Klein–Gordon levels of a spinless particle in a half-screened charge, from both sides

In the continuum in three dimensions (ħ = c = 1, unit mass), (E − V)²ψ = (1 − ∇²)ψ with V = −0.6(1 + e^(−0.2r))/r. The less singular solution is taken at r = 0. Bound the lowest positive E for ℓ = 1, ℓ = 2 and ℓ = 3. Errors are relative to the binding energy 1 − E.

Bounds are rounded outwards (lower ones down, upper ones up). Errors come from the printed numbers.

In each sector, and for any φ(r), completing a square gives 1 − ∇² ≥ M = 1 + φ′ + (2ℓ + 2)φ/r − φ². A solution needs (E − V)² ≥ M somewhere, and V ≤ 0, so E ≥ inf L with L = V + √M. From above, a trial energy E < 1 is at or above the level once ⟨(E − V)²⟩ ≥ 1 + ⟨p²⟩ in some state, so any reduced radial function u gives E ≤ ⟨V⟩ + √(1 + ⟨p²⟩ − ⟨V²⟩ + ⟨V⟩²). From a simple start, and with coefficients from convex optimization, each step adds the term that does best and can be rounded and proved in interval arithmetic, with near ties going to the shorter formula. A few of the others, picked by rank, are compared with it, using unrounded and uncertified optima. The tables give L at a few radii, the lower bound's error, and the time to round and prove it. Errors are measured from the middle of a validated node count's interval.

Take ℓ = 1. As V ≥ −1.2/r, N = ½ + √(2.25 − 1.44) ≈ 1.40000 gives E ≥ N/√(N² + 1.44) ≥ 0.759 (64%).
1. With φ = 0.74/r + 0.54, M = 1.6724/r² + 1.3608/r + 0.7084 and L ≥ 0.839, tightest at r ≈ 1.4.
2. Adding e^(−0.1r) removes 98% of the error. That gain would be 99.7% as large with 1/(10 + r) and 53% with r/√(0.25 + r²). With φ = 0.6/r + 0.522 + 0.107e^(−0.1r), M = 1.44/r² + 1.4616/r + 0.727516 + 0.2996e^(−0.1r)/r − 0.122408e^(−0.1r) − 0.011449e^(−0.2r) and L ≥ 0.85281, tightest at r ≈ 2.1.
3. Adding r/(10 + r) removes 92% of the error. That gain would be 96% as large with r/√(100 + r²) and 33% with 1/(0.5 + r). With φ = 0.6/r + 0.561 + 0.06777e^(−0.1r) − 0.03912r/(10 + r), φ′ + 4φ/r = 1.8/r² + 2.244/r + 0.006777(40/r − 1)e^(−0.1r) − 0.07824(25 + 2r)/(10 + r)² and L ≥ 0.853018, tightest at r ≈ 1.9, 5.7 and ∞.
4. Adding e^(−0.5r) removes 92% of the error. That gain would be 98% as large with r e^(−0.5r) and 71% with r/√(1 + r²). With φ = 0.60002/r + 0.605 + 0.02794e^(−0.1r) − 0.0976r/(10 + r) − 0.004679e^(−0.5r), φ′ + 4φ/r = 1.80006/r² + 2.42/r + 0.002794(40/r − 1)e^(−0.1r) − 0.1952(25 + 2r)/(10 + r)² + 0.0023395(r − 8)e^(−0.5r)/r and L ≥ 0.8530353, tightest at r ≈ 2.1 and 5.4.
A node count gives 0.85303679 < E < 0.85303680.
step | L(0.4) | L(1.3) | L(2.6) | L(4.5) | L(8) | error | time
1 | 0.931 | 0.839 | 0.848 | 0.858 | 0.861 | 9.6% | 50 ms
2 | 0.85337 | 0.85291 | 0.85283 | 0.85321 | 0.85444 | 0.15% | 0.1 s
3 | 0.853238 | 0.853034 | 0.853024 | 0.853025 | 0.853055 | 0.013% | 0.2 s
4 | 0.8530371 | 0.8530360 | 0.8530357 | 0.8530360 | 0.8530567 | 0.0010% | 0.4 s
u = r² e^(−0.82r) has ⟨p²⟩ = 0.6724, ⟨V⟩ ≈ −0.40125 and ⟨V²⟩ ≈ 0.23688, so the root is about 1.26354 and E ≤ 0.8623 (6.3%). u = r^1.38 e^(−0.593r) has ⟨p²⟩ ≈ 0.7789326, ⟨V⟩ ≈ −0.4255265 and ⟨V²⟩ ≈ 0.3252243, so the root is about 1.2785856 and E ≤ 0.853060 (0.016%). The Schrödinger level, near 0.9015 with its rest mass, is too high by about 33%.

Take ℓ = 2. As V ≥ −1.2/r, N = ½ + √(6.25 − 1.44) ≈ 2.69317 gives E ≥ N/√(N² + 1.44) ≥ 0.9134 (209%).
1. With φ = 0.9/r + 0.235, M = 3.69/r² + 0.987/r + 0.944775 and L ≥ 0.9706, tightest at r ≈ 6.4 and 36.
2. Adding r/(25 + r²) removes 96% of the error. That gain would be 97% as large with e^(−0.1r). With φ = 0.546/r + 0.2206 + 0.527r/(25 + r²), M = 2.431884/r² + 1.0827048/r + 0.95133564 + 3.113516/(25 + r²) − 0.2325124r/(25 + r²) − 1.331729r²/(25 + r²)² and L ≥ 0.971924, tightest at r ≈ 3.5, 8.6 and 17.
3. Adding r e^(−2r) removes 69% of the error. That gain would be 77% as large with r/(5 + r). With φ = 0.534/r + 0.22035 + 7r/(13(25 + r²)) − 0.467r e^(−2r), φ′ + 6φ/r = 2.67/r² + 1.3221/r + 35(35 + r²)/(13(25 + r²)²) + 0.467(2r − 7)e^(−2r) and L ≥ 0.971964, tightest at r ≈ 3.7, 8.2 and 17.
A node count gives 0.9719822 < E < 0.9719823.
step | L(3) | L(6.4) | L(11) | L(16) | L(30) | error | time
1 | 0.9878 | 0.9706 | 0.9714 | 0.9714 | 0.9708 | 4.9% | 40 ms
2 | 0.972087 | 0.971965 | 0.971936 | 0.971925 | 0.972196 | 0.21% | 0.2 s
3 | 0.972024 | 0.971982 | 0.971977 | 0.971965 | 0.972241 | 0.065% | 0.2 s
u = r³ e^(−0.32r) has ⟨p²⟩ = 64/625 = 0.1024, ⟨V⟩ ≈ −0.076519 and ⟨V²⟩ ≈ 0.007873, so the root is about 1.048991 and E ≤ 0.97248 (1.8%). u = r^2.37 e^(−0.251r) has ⟨p²⟩ ≈ 0.1021373, ⟨V⟩ ≈ −0.0765094 and ⟨V²⟩ ≈ 0.0086095, so the root is about 1.0485139 and E ≤ 0.972005 (0.081%).

Take ℓ = 3. As V ≥ −1.2/r, N = ½ + √(12.25 − 1.44) ≈ 3.78786 gives E ≥ N/√(N² + 1.44) ≥ 0.9533 (293%).
1. With φ = 0.66/r + 0.1396, M = 4.1844/r² + 0.932528/r + 0.98051184 and L ≥ 0.988016, tightest at r ≈ 8.3 and 26.
2. Adding r/(400 + r²) removes 81% of the error. That gain would be 97% as large with r/√(2500 + r²). With φ = 0.63/r + 2/13 − 0.52r/(400 + r²), M = 4.0131/r² + 337/(325r) + 165/169 − 4.0248/(400 + r²) + 0.16r/(400 + r²) + 0.7696r²/(400 + r²)² and L ≥ 0.988094, tightest at r ≈ 26 and ∞.
3. Adding 1/(100 + r) removes 77% of the error. That gain would be 93% as large with e^(−0.01r). With φ = 0.5/r + 0.1353 − 1.015r/(400 + r²) + 4.465/(100 + r), φ′ + 8φ/r = 3.5/r² + 1.0824/r − 1.015(3600 + 7r²)/(400 + r²)² + 4.465(800 + 7r)/(r(100 + r)²) and L ≥ 0.988108, tightest at r ≈ 10, 20 and 38.
A node count gives 0.988112163 < E < 0.988112164.
step | L(10) | L(17) | L(26) | L(37) | L(50) | error | time
1 | 0.988104 | 0.988148 | 0.988017 | 0.988150 | 0.988417 | 0.81% | 50 ms
2 | 0.988106 | 0.988120 | 0.988094 | 0.988112 | 0.988137 | 0.15% | 0.1 s
3 | 0.9881081 | 0.9881097 | 0.9881094 | 0.9881083 | 0.9881187 | 0.035% | 0.2 s
u = r⁴ e^(−0.17r) has ⟨p²⟩ = 0.0289, ⟨V⟩ ≈ −0.0261298 and ⟨V²⟩ ≈ 0.0008047, so the root is about 1.0142870 and E ≤ 0.988158 (0.39%). u = r^3.42 e^(−0.144r) has ⟨p²⟩ ≈ 0.028467772, ⟨V⟩ ≈ −0.025948552 and ⟨V²⟩ ≈ 0.000820863, so the root is about 1.014061259 and E ≤ 0.98811271 (0.0046%).

Without the node counts, the best bounds above put the steps from one of these levels to the next between 0.118904 and 0.118970, and between 0.016103 and 0.016149.